Is there a gap in a qubit chain with the moves 0110 ↔ 1001 and 0111 ↔ 1011?

Each site of an infinite chain has the states |0⟩, |1⟩, and H = Σhᵢ, where hᵢ acts on 4 consecutive sites as P₁ + P₂ + P₃, with orthogonal projectors on
P₁: |0110⟩ − |1001⟩
P₂: |0111⟩ − 3|1011⟩
P₃: the span of |0101⟩, |1110⟩
Bound Δ, the infimum of the positive spectrum over all finite defects and domain walls between zero-energy states.

All bounds are rounded outwards (lower ones down, upper ones up). The percentage width comes from the printed bounds, as does the percentage after “at least”, which is rounded down.

The moves conserve the count N(1). Up to period 3, the repeating patterns on which no term acts are 0 and 1.

Upper bounds. H maps a finite defect in such patterns only to other shapes and positions of it, and any positive level among these is at least Δ (z is the Bloch phase per step, tried at ±1). A search of hundreds of defects for low levels gave these examples:
- …111 0 111… only hops, in steps of 1. On it 10H = 20 − 3z − 3z⁻¹. At z = 1 this is 7/5.
- …111 000… cannot move. On it H = 1.
- …000 1101 000…, …000 10011 000… and …000 101001 000… form a closed class, which stays in place. On it 2H = [[1,−1,0], [−1,2,−1], [0,−1,3]]. Here the lowest level is (2 − √3)/2 ≤ 0.1340.
- …000 111… reaches more than 1000 shapes. Keeping 3, 10, 40, 200, 1000 of them, always adding the narrowest neighbour (widths up to 3, 5, 7, 10, 12), and minimizing ⟨H²⟩/⟨H⟩, which ignores zero modes, gives Δ ≤ 0.0582, 0.051384, 0.0513702, 0.0513702, 0.0513702.

On 5 sites, h₁+h₂ splits the strings on which it acts into connected classes:
00101 (and 5 more with this spectrum): 1
00110 01001 (and 2 more with this spectrum): [[1,−1], [−1,1]]/2, eigenvalues 0, 1
00111 01011: [[1,−3], [−3,19]]/10, characteristic polynomial 10x² − 20x + 1, eigenvalues (10 − 3√10)/10, (10 + 3√10)/10
01110 10110 11001: [[11,−3,0], [−3,14,−5], [0,−5,5]]/10, characteristic polynomial (x − 1)(20x² − 40x + 9), eigenvalues (10 − √55)/10, 1, (10 + √55)/10
01111 10111 11011: [[1,−3,0], [−3,10,−3], [0,−3,9]]/10, eigenvalues 0, 7/10, 13/10

On 7 sites, h₁+h₂+h₃+h₄ has these lowest classes:
0000111 0001011: [[1,−3], [−3,19]]/10, characteristic polynomial 10x² − 20x + 1, eigenvalues (10 − 3√10)/10, (10 + 3√10)/10
0001111 0010111 0011011 0100111 0101011: [[1,−3,0,0,0], [−3,20,−3,0,0], [0,−3,14,−5,0], [0,0,−5,6,−3], [0,0,0,−3,29]]/10, characteristic polynomial 2000x⁵ − 14000x⁴ + 33220x³ − 30060x² + 7683x − 319, eigenvalues 0.0512, 0.323, 1.50, 2.18, …
0011101 0101101 0110011 1000111 1001011: [[11,−3,0,0,0], [−3,24,−5,0,0], [0,−5,10,0,−5], [0,0,0,1,−3], [0,0,−5,−3,24]]/10, characteristic polynomial 400x⁵ − 2800x⁴ + 6780x³ − 6620x² + 2333x − 111, eigenvalues 0.0560, 0.696, 1.06, 2.45, …
the 9 strings connected to 0011111: eigenvalues 0.0513, 0.311, 0.404, 1.44, …
0111010 1011010 1100110 1101001: [[11,−3,0,0], [−3,14,−5,0], [0,−5,10,−5], [0,0,−5,5]]/10, characteristic polynomial 40x⁴ − 160x³ + 208x² − 96x + 9, eigenvalues 0.124, 0.820, 1.18, 1.88
0111111 1011111 1101111 1110111 1111011: [[1,−3,0,0,0], [−3,10,−3,0,0], [0,−3,10,−3,0], [0,0,−3,20,−3], [0,0,0,−3,19]]/10, eigenvalues 0.000557, 0.716, 1.28, 1.70, …

Lower bounds. Let εₘ be the least nonzero level of m consecutive terms with open ends. Terms more than 3 apart commute, so their products are ≥ 0, and ‖h‖ ≤ 1. Squaring the block and adding its translates, as Knabe did, then gives Δ ≥ (mεₘ − 3²)/(m − 3), which no length below makes positive. More flexibly, a semidefinite program makes Σᵢⱼhᵢhⱼ/(m − |i − j|) − γΣhᵢ/m + Y⊗1 − 1⊗Y ≥ 0 on the block, where Y acts on the excited states of m − 1 terms, within each class of strings that they connect. Over all translates Y cancels and only distant products are missing, so H² ≥ γH and Δ ≥ γ.
m | largest matrix | εₘ ≥ | in the class of | unknowns in Y | γ | seconds
4 | 9 | 0.000556 | 0111111 | 78 | fails (≈ −1.0) | 0.07
5 | 14 | 0.000556 | 01111111 | 242 | fails (≈ −0.22) | 0.1
6 | 28 | 0.000556 | 011111111 | 743 | fails (≈ −0.062) | 0.5
7 | 48 | 0.000556 | 0111111111 | 2318 | 0.0513700 | 6
8 | 90 | 0.000556 | 01111111111 | – | not run | 0.2
9 | 165 | 0.000556 | 011111111111 | – | not run | 0.4

What mattered at m = 7. Each version of that inequality is limited by a worst block state (uncertified), whose products at distance 0, 1, … add up to about the best γ, in units of its energy. With Y = 0 it has 8, 10, 10, 27, 15, 10, 20% of its energy on successive terms (averaged over degenerate states), whereas Y forces equal shares.
version | % of its energy in the leading parts of h | products by distance | γ
Y = 0 | P₁: 62, P₃: 38 | 1.000, ≈0, −0.345, −1.077, ≈0, ≈0, ≈0 | none
no products beyond distance 3 | P₁: 52, P₃: 34, P₂: 14 | 1.000, 0.029, −0.334, −0.846 | none
full | P₂: 50, P₃: 50 | 1.0000, −0.9470, 0.0003, −0.0020, ≈0, ≈0, ≈0 | 0.0513700

So 0.0513700 ≤ Δ ≤ 0.0513702, a width of under 0.001% of the upper bound. The level ε₉ ≤ 0.000557, with 42, 6, 51, 1, ≈0, ≈0, ≈0, ≈0, ≈0% of its energy on successive terms, lies at least 98% below Δ: the ends put it inside the bulk gap.